Enclosing the natural occupation numbers of the methyl anion

The methyl anion, CH₃⁻, has three equal bonds from C, spaced evenly about the z axis at the polar angle ∠HCz, one of them in the yz plane. It has C–H = 1.14 Å and ∠HCz = 62°. Ĥ is the Coulomb Hamiltonian of 8 electrons (2 more are frozen) in 7 orbitals: 2a₁² 1e⁴ 3a₁² of Hartree–Fock (RHF) in aug-cc-pVDZ, and the 3 virtual combinations closest to the STO-3G space. Its rounded integrals define a finite-basis problem, not the continuum one. Energies are in mEh, with totals counted from E(RHF) = −39.508 Eh. The Fock levels are 2a₁ −615 (54% on C), 1e −234 (54% on H), 3a₁ −46 (94% on C), 2e 873 (54% on C) and 4a₁ 942 (52% on C). Percentages are uncertified weights of orbitals on sets of like atoms and, below, of vectors in excitations i → a of the RHF determinant (only the largest are listed).

ψ is the lowest of 260 ¹A′ states (in Cs), and n₁ ≥ … ≥ n₇ are the eigenvalues of its spin-summed one-electron density matrix. Given sharp floors L under its energy and β under the next level, bound them from the energies E and occupations of trial states φ: configuration interaction truncated by excitation rank. Bounds are rounded outwards. Widths are taken from the printed bounds; other table entries, intermediate steps and diagnostics use unrounded values.

As an exception, sums of occupations come from their rounded bounds. The margin (±) from Weyl's inequality is rounded up.

The second ¹A′ level (93% 3a₁ → 2e), rounded down, is β = 501. A verified Cholesky factorization of Ĥ − β plus a rank-one term proves that only ψ lies below it (this step needs the whole matrix, and is not timed below). A converged Temple bound gives L ≈ −55.826. By Eckart, the angle between φ and ψ has sin²θ ≤ (E − L)/(β − L). Half of any orbital's occupation is a probability, sin²α, and no measurement separates two states by more than their angle, so α moves by at most θ. By min–max this holds for each n_k.

CISD lies 1.3906 above L, so θ ≤ arcsin √(1.3906/556.826) ≈ 0.05000. Its n₅ = 0.0220 has α = 0.1051, so ψ's lies between 2 sin²(0.1051 − θ) and 2 sin²(0.1051 + θ), in [0.006, 0.048]. Its n₄ = 1.9781 has α = 1.4659, so ψ's lies between 2 sin²(1.4659 − θ) and 2 sin²(1.4659 + θ), in [1.952, 1.994]. Weyl's inequality with the trace distance gives only n₅ = 0.0220 ± 0.1000, which does not even prove it positive. The last column divides by the uncertified true n₅ = 0.0238.
φ | dimension | ms to find φ | E − L | θ ≤ | true θ (uncertified) | n₄ of φ | of ψ | n₅ of φ | of ψ | width/n₅
RHF | 1 | <0.1 | 55.8 | 0.323 | 0.18 | 2 | [1.799, 2] | 0 | [0, 0.201] | 8.4
CISD | 51 | 0.2 | 1.39 | 0.0500 | 0.022 | 1.9781 | [1.952, 1.994] | 0.0220 | [0.006, 0.048] | 1.8
CISDT | 134 | 0.5 | 1.19 | 0.0463 | 0.020 | 1.9778 | [1.954, 1.993] | 0.0223 | [0.007, 0.046] | 1.6
CISDTQ | 222 | 1 | 0.0139 | 0.00500 | 0.0018 | 1.9764 | [1.9741, 1.9786] | 0.0237 | [0.0216, 0.0260] | 0.18
CISDTQ5 | 253 | 2 | 0.00584 | 0.00324 | 0.0011 | 1.9764 | [1.9749, 1.9778] | 0.0237 | [0.0223, 0.0252] | 0.12

With CISDTQ5's θ ≤ 0.00324:
occupation | φ's natural orbital | in φ | α | in ψ
n₁ | 72% 3a₁ | 1.9963 | 1.5275 | [1.9956, 1.9968]
n₂ | 72% 2a₁ | 1.9833 | 1.4792 | [1.9820, 1.9845]
n₃, n₄ | 100% 1e | 1.9764 | 1.4619 | [1.9749, 1.9778]
n₅, n₆ | 100% 2e | 0.0237 | 0.1092 | [0.0223, 0.0252]
n₇ | 100% 4a₁ | 0.0202 | 0.1007 | [0.0189, 0.0216]

The weak occupations, from n₅ on, add up to [0.0635, 0.0720], while 8 less the others gives [0.0631, 0.0726]. Between 0.02 and 1.98, a common rule for choosing active orbitals, lie n₃ to n₆, and n₇ remains undecided. Lowering L by 0.1 would widen n₅ to [0.018, 0.031], by 1 to [0.008, 0.046] and by 10 to [0, 0.116].

Varying C–H, with new orbitals, CISDTQ5 gives:
C–H | E − L | β − L | θ ≤ | n₄ of φ | of ψ | n₅ of φ | of ψ
1.00 Å | 0.00232 | 681 | 0.00185 | 1.9837 (1e) | [1.9830, 1.9844] | 0.0166 (2e) | [0.0159, 0.0173]
1.14 Å | 0.00584 | 557 | 0.00324 | 1.9764 (1e) | [1.9749, 1.9778] | 0.0237 (2e) | [0.0223, 0.0252]
1.30 Å | 0.0139 | 450 | 0.00557 | 1.9654 (1e) | [1.9624, 1.9683] | 0.0349 (2e) | [0.0320, 0.0379]
1.50 Å | 0.0320 | 336 | 0.00977 | 1.9473 (1e) | [1.940, 1.954] | 0.0543 (2e) | [0.048, 0.061]
1.80 Å | 0.0763 | 235 | 0.0181 | 1.9096 (3a₁) | [1.894, 1.925] | 0.0946 (4a₁) | [0.079, 0.111]

So n₅ rises at each step from 1.00 Å to 1.80 Å.